Bottom of the lowest band, from local energies, in a one-dimensional lattice without a centre of inversion

A particle in the infinite continuum has H = −∇² + V, where

V = 3 C₁ − 3 C₂
C₁ = sin 2x
C₂ = cos 3x

Here x is the position times the lattice's wave number b, and energies are in units of ħ²b²/2m. Bound the least energy E₀, which is measured from V's mean.

Bounds are rounded outwards (lower ones down, upper ones up). Percentages come from the printed numbers.

Term by term V ≥ −(3×1 + 3×1) = −6, and subdividing the cell proves V ≥ v = −5.72. To improve on E₀ ≥ −5.72, write H = (∇ + ∇S)†·(∇ + ∇S) + ε, with S real and periodic. Here ε = V + ∇²S − |∇S|² is the local energy of exp(−S). The first term is nonnegative and annihilates exp(−S), so min ε ≤ E₀ ≤ max ε (Barta).

Build S from C₁ and C₂. Each symmetrized wave C below has −∇²C = tC, so its coefficient in ∇Cᵢ·∇Cⱼ is that in CᵢCⱼ times (tᵢ + tⱼ − t)/2.

wave | t | size at most
C₁ | 4 | 1
C₂ | 9 | 1
C₃ = sin x | 1 | 1
C₄ = cos 4x | 16 | 1
C₅ = sin 5x | 25 | 1
C₆ = cos 6x | 36 | 1

C₁² = 1/2 − (1/2) C₄, so |∇C₁|² = 2 + 2 C₄
C₁C₂ = −(1/2) C₃ + (1/2) C₅, so ∇C₁·∇C₂ = −3 C₃ − 3 C₅
C₂² = 1/2 + (1/2) C₆, so |∇C₂|² = 9/2 − (9/2) C₆

For S = s₁C₁ + s₂C₂, ε has mean −2 s₁² − 4.5 s₂², and its terms include C₁ times 3 − 4 s₁ and C₂ times −3 − 9 s₂.

The coefficients 0.75 and −1/3 would make ∇²S cancel V. Tuned for a term-by-term estimate, S = 0.001 C₁ − 0.33 C₂ gives
ε = −0.490052 + 2.996 C₁ − 0.03 C₂ − 0.00198 C₃ − 0.000002 C₄ − 0.00198 C₅ + 0.49005 C₆.
The waves add up to at most 3.521 in size, so E₀ ≥ −4.02.

Tuned for the true minimum, S = 0.34 C₁ − 0.24 C₂ gives
ε = −0.4904 + 1.64 C₁ − 0.84 C₂ − 0.4896 C₃ − 0.2312 C₄ − 0.4896 C₅ + 0.2592 C₆.
Subdivision proves −2.63 ≤ ε ≤ 2.4 everywhere.

Since min ε is concave in S, it can be maximized numerically, and then proved by subdivision. The listed waves join S in order of their terms' sizes in the last ε above. The shortfall is measured from the upper end of −1.9421 ≤ E₀ ≤ −1.9420, which Ritz's method and a Schur complement give in 53 fully symmetric functions (the ground state is positive, so it has that symmetry).

waves in S | rounded coefficients of C₁, C₂ | E₀ ≥ | relative shortfall | time
C₁ and C₂ | 0.34, −0.24 | −2.622 | 35% | 9 ms
+ C₃, C₅ | 0.57, −0.20 | −2.130 | 9.7% | 10 ms
+ C₄, C₆ | 0.68, −0.15 | −2.082 | 7.2% | 17 ms
+ 6 more from the previous row's ε | 0.73, −0.18 | −2.001 | 3.0% | 23 ms
+ 12 more from the previous row's ε | 0.78, −0.18 | −1.982 | 2.1% | 36 ms

Add one wave to C₁ and C₂ and optimize again. C₃ with a rounded coefficient of −0.61 gives E₀ ≥ −2.339 (removing 42% of the shortfall), C₄ with −0.043 gives −2.472 (22%), C₅ with −0.031 gives −2.328 (43%) and C₆ with 0.012 gives −2.446 (26%).

Second-order perturbation theory gives −3²×(1/2)/4 − 3²×(1/2)/9 ≈ −1.625, which is provably too high, by about 16% of |E₀|.